He⁺ in a spherical cavity with a screening cloud: local-energy bounds

In atomic units, H = −½∇² − 2/r + 1 − (1/27)r² acts in the 3D continuum region r < 3, with ψ = 0 at r = 3. The terms after the first two are the potential of a uniform cloud of charge −2 that fills the ball. Bound E, the second level with ℓ = 1, from both sides. Levels are counted within that sector.

Bounds, including intermediate ones, are rounded outwards (lower ones down, upper ones up). Gaps and shortfalls come from the printed numbers.

The terms 1 − (1/27)r² are at least 2/3. Removing the wall at r = 3 lowers every level, to the Coulomb level n = 1 + 2 = 3, so E ≥ −2²/(2·3²) + 2/3 ≥ 0.4444. A share 0.39 of the kinetic energy holds −2/r above its level n = 2, −0.5/0.39. The other 0.61 sees the empty cavity, whose second level exceeds 3.315, so E ≥ 0.61·3.315 − 0.5/0.39 + 2/3 ≥ 1.406. The tangent 2/r ≤ (27/32)/r² + 32/27 turns the empty cavity's Bessel order 3/2 into 3/4. That function's second positive zero exceeds 6.652, so E ≥ 6.652²/18 − 32/27 + 2/3 ≥ 1.939.

Put r = 3x and write the radial function as r f(x). On 0 < x < 1,
  Hf = [−x f″ − 4f′ − (12 − 18x + 6x³)f]/(18x).
The boundary condition is f(1) = 0. Any such f with one simple node and a bounded local energy e = Hf/f is the second eigenfunction of H − e, with eigenvalue 0, so E lies between the extremes of e. The node is put at x = 10/19. For e to stay finite, f needs f′(0) = −3f(0) (the cusp), f″(1) = −4f′(1) and f″(10/19) = −(38/5)f′(10/19).

The simplest choice is f = 91600 − 274800x + 53564x² + 489002x³ − 511347x⁴ + 151981x⁵ = (1 − x)(10 − 19x)(9160 − 916x − 14704x² + 7999x³). Then e = (220538 − 80000x − 207810x² + 74739x³ + 44112x⁴ − 23997x⁵)/(82440 − 8244x − 132336x² + 71991x³), which is least at x = 1 and greatest at x = 0, so 1.991 ≤ E ≤ 2.676.

Degree 6 allows:
  f = (1 − x)(10 − 19x)(1400 − 140x − 2610x² + 2011x³ − 418x⁴) = 14000 − 42000x + 4560x² + 93140x³ − 112089x⁴ + 50331x⁵ − 7942x⁶,
  f′ = −42000 + 9120x + 279420x² − 448356x³ + 251655x⁴ − 47652x⁵,
  f″ = 9120 + 558840x − 1345068x² + 1006620x³ − 238260x⁴,
  18x·Hf = 710400x − 2487240x² + 2018892x³ + 1260348x⁴ − 2220066x⁵ + 442422x⁶ + 529578x⁷ − 301986x⁸ + 47652x⁹,
  e = (11840 − 7118x − 9490x² + 7009x³ + 1356x⁴ − 2011x⁵ + 418x⁶)/(4200 − 420x − 7830x² + 6033x³ − 1254x⁴).
Expand both polynomials in x^j(1 − x)^(6 − j):
j | numerator | denominator | ratio
0 | 11840 | 4200 | 2.819
1 | 63922 | 24780 | 2.580
2 | 132520 | 53070 | 2.497
3 | 134669 | 54513 | 2.470
4 | 71863 | 28665 | 2.507
5 | 19218 | 7371 | 2.607
6 | 2004 | 729 | 2.749
The denominators are positive, so f has no other zero and e is a weighted mean of the ratios. Rows 3 and 0, rounded outwards, prove 2.470 ≤ E ≤ 2.820.

Degree 7 does better:
  f = (1 − x)(10 − 19x)(1400 − 140x − 2010x² + 355x³ + 1094x⁴ − 456x⁵) = 14000 − 42000x + 10560x² + 59180x³ − 37545x⁴ − 29541x⁵ + 34010x⁶ − 8664x⁷,
  f′ = −42000 + 21120x + 177540x² − 150180x³ − 147705x⁴ + 204060x⁵ − 60648x⁶,
  f″ = 21120 + 355080x − 450540x² − 590820x³ + 1020300x⁴ − 363888x⁵,
  18x·Hf = 650400x − 1947960x² + 447180x³ + 2949420x⁴ − 2221218x⁵ − 688458x⁶ + 941418x⁷ + 21294x⁸ − 204060x⁹ + 51984x¹⁰,
  e = (10840 − 1030x − 16130x² + 4337x³ + 6204x⁴ − 1723x⁵ − 1094x⁶ + 456x⁷)/(4200 − 420x − 6030x² + 1065x³ + 3282x⁴ − 1368x⁵).
Expand both polynomials in x^j(1 − x)^(7 − j):
j | numerator | denominator | ratio
0 | 10840 | 4200 | 2.5810
1 | 74850 | 28980 | 2.5828
2 | 205330 | 79650 | 2.5779
3 | 287637 | 111615 | 2.5770
4 | 221052 | 85842 | 2.5751
5 | 93801 | 36468 | 2.5721
6 | 20470 | 8100 | 2.5272
7 | 1860 | 729 | 2.5514
Rows 6 and 1, rounded outwards, prove 2.5271 ≤ E ≤ 2.5829. Subdivision sharpens that to 2.5451 ≤ E ≤ 2.5814, with e least near x = 0.94.

The next level in the sector is Δ ≈ 3.09 higher. Polynomials that share a numerical solution's node, near x = 0.5272, are fitted to flatten e about its energy. Checked exactly, they give:
degree | lower | upper | gap/Δ | seconds
7 | 2.5659 | 2.5729 | 0.0023 | 0.01
9 | 2.56950 | 2.56964 | 4.5e-5 | 0.03
11 | 2.5695750 | 2.5695805 | 1.8e-6 | 0.03
13 | 2.569577853 | 2.569577893 | 1.3e-8 | 0.04

At E ≈ 2.5696 the eigenfunction's series begins 1 − 3x + 0.775x² + 4.19x³ − 2.79x⁴ − 1.67x⁵, and f/14000 begins 1 − 3x + 0.754x² + 4.23x³ − 2.68x⁴ − 2.11x⁵. The printed f of degree 7 has ⟨r⟩ ≈ 1.604, against 1.603 for the eigenfunction (both uncertified). Its bounds are 0.012 Δ apart, while its mean energy is only 5.3e-8 Δ below E (from unrounded values). With the node held at 10/19, the fit of degree 13 gives only 2.557 ≤ E ≤ 2.582, a gap of 0.0081 Δ. The comparison bounds fall short of the best upper bound by 0.69 Δ (free atom), 0.38 Δ (shared kinetic energy) and 0.20 Δ (inverse-square tangent).

Local-energy bounds on the same level with ∂ψ/∂r = −σψ at r = 3:
σ | lower | upper
0 | 1.3366 | 1.3367
0.3 | 1.4493 | 1.4494
3 | 2.0834 | 2.0835
∞ (ψ = 0) | 2.5695 | 2.5696